A donor and its image at an impenetrable interface

Let r₁ and r₂ be the distances from z = −2 and z = 2 on the axis. An electron is kept to z > 0, with ψ = 0 on the boundary and H = −½∇² + 0.25/r₁ − 1/r₂ (its own image is neglected), in effective atomic units. Enclose E, the lowest level with L_z = 2, in the 3D continuum.

Bounds are rounded outwards (lower ones down, upper ones up), as are the least and greatest ratios before they are added. Gaps come from the printed numbers.

Removing the wall and the repulsion gives E ≥ −1/18.

With ξ, η = (r₁ ± r₂)/4 and ψ = (x + iy)² f(ξ)g(η), 2r₁r₂(H − ε)ψ/ψ = α(ξ) + β(η), where
  αf = (1 − ξ²)f″ − 6ξf′ − (8εξ² + 3ξ)f,
  βg = (η² − 1)g″ + 6ηg′ + (8εη² − 5η)g.
For positive f and g that vanish at the wall, min α + min β ≥ 0 proves E ≥ ε, and max α + max β ≤ 0 proves E ≤ ε, since (H − ε)ψ/ψ then has one sign (Barta). Write ε = −p²/8. Put t = (ξ − 1)/(ξ + 1) in f and η = 1 − t in g, with derivatives in t from now on. The form f = e^(−pξ)(ξ + 1)^σ u(t), with σ = 1.5/p − 3, keeps α bounded. When a quotient's numerator and denominator are expanded in t^j(1 − t)^(n − j), it is a weighted mean of the ratios of their coefficients.

At p = 0.421:
  177241αu = −(177241t − 354482t² + 177241t³)u″ − (531723 − 453401.844t − 376795t²)u′ − (351928.861919 + 255723t)u,
  u = 3 + t,
  α = (−1587509.585757 − 665696.017919t + 121072t²)/[177241(3 + t)],
  with ratios −1587509.585757/531723 ≈ −2.986, −3840715.189433/1240687 ≈ −3.096, −2132133.603676/708964 ≈ −3.007.
  βg = −(2t − t²)g″ − (6 − 6t)g′ − (5.177241 − 5.354482t + 0.177241t²)g, and a finite β needs g″(1) = 0,
  g = (1 − t)(36 − 14t + 6t² − 3t³ + 6t⁴ − 5t⁵ + 2t⁶) = 36 − 50t + 20t² − 9t³ + 9t⁴ − 11t⁵ + 7t⁶ − 2t⁷,
  β = (113.619324 − 54.757274t + 117.59313t² − 367.860011t³ + 627.809662t⁴ − 487.45518t⁵ + 129.809662t⁶ + 11.595169t⁷ − 0.354482t⁸)/(36 − 14t + 6t² − 3t³ + 6t⁴ − 5t⁵ + 2t⁶),
  with ratios 113.619324/36 ≈ 3.156, 854.197318/274 ≈ 3.118, 2915.633284/916 ≈ 3.183, 5550.478159/1755 ≈ 3.163, 6589.254647/2111 ≈ 3.121, 5143.223512/1635 ≈ 3.146, 2551.037252/797 ≈ 3.201, 712/224 ≈ 3.179, 90/28 ≈ 3.214.
Since −3.10 + 3.11 > 0, E ≥ −0.022156.

At p = 0.416:
  169αu = −(169t − 338t² + 169t³)u″ − (507 − 414.466t − 373.75t²)u′ − (363.054536 + 266.765625t)u,
  u = 5 + 2t,
  α = (−2829.27268 − 1231.005197t + 213.96875t²)/[169(5 + 2t)],
  with ratios −2829.27268/845 ≈ −3.348, −6889.550557/2028 ≈ −3.397, −3846.309127/1183 ≈ −3.251.
  βg = −(2t − t²)g″ − (6 − 6t)g′ − (5.173056 − 5.346112t + 0.173056t²)g,
  g = (1 − t)(36 − 14t + 5t² + 2t³ − 3t⁴ + 2t⁵) = 36 − 50t + 19t² − 3t³ − 5t⁴ + 5t⁵ − 2t⁶,
  β = (113.769984 − 39.117184t − 54.940864t² + 238.807232t³ − 284.653888t⁴ + 105.26944t⁵ + 11.211392t⁶ − 0.346112t⁷)/(36 − 14t + 5t² + 2t³ − 3t⁴ + 2t⁵),
  with ratios 113.769984/36 ≈ 3.160, 757.272704/238 ≈ 3.182, 2099.525696/677 ≈ 3.101, 3359.294592/1077 ≈ 3.119, 3320.77216/1035 ≈ 3.208, 1937.154432/601 ≈ 3.223, 610/196 ≈ 3.112, 90/28 ≈ 3.214.
Since −3.25 + 3.23 < 0, E ≤ −0.021632.

Polynomials fitted to flatten α and β do better, and are checked exactly. Numerical solutions guide the fits and each ε. The ranges are taken at ε ≈ E, and gaps are relative to the free level's binding 1/18 for charge 1.
degree | range of α | range of β | lower | upper | relative gap | seconds
2 | 0.0014 | 5.2 | −0.030 | −0.016 | 0.25 | 0.1
3 | 1.6e-5 | 1.0 | −0.0223 | −0.0202 | 0.038 | 0.1
4 | 7.6e-7 | 0.39 | −0.02229 | −0.02151 | 0.014 | 0.1
6 | 7.0e-9 | 0.023 | −0.021943 | −0.021896 | 8.5e-4 | 0.1
8 | 1.6e-10 | 0.0012 | −0.0219215 | −0.0219191 | 4.3e-5 | 0.1
11 | 1.3e-12 | 1.2e-5 | −0.021920346 | −0.021920321 | 4.5e-7 | 0.1
α and β approach the separation constants −3.157 and 3.157 (uncertified).

Varying the nucleus's z:
nucleus's z | lower | upper
1.4 | −0.020405 | −0.020404
1.8 | −0.021393 | −0.021392
2 | −0.021921 | −0.021920
2.8 | −0.024259 | −0.024258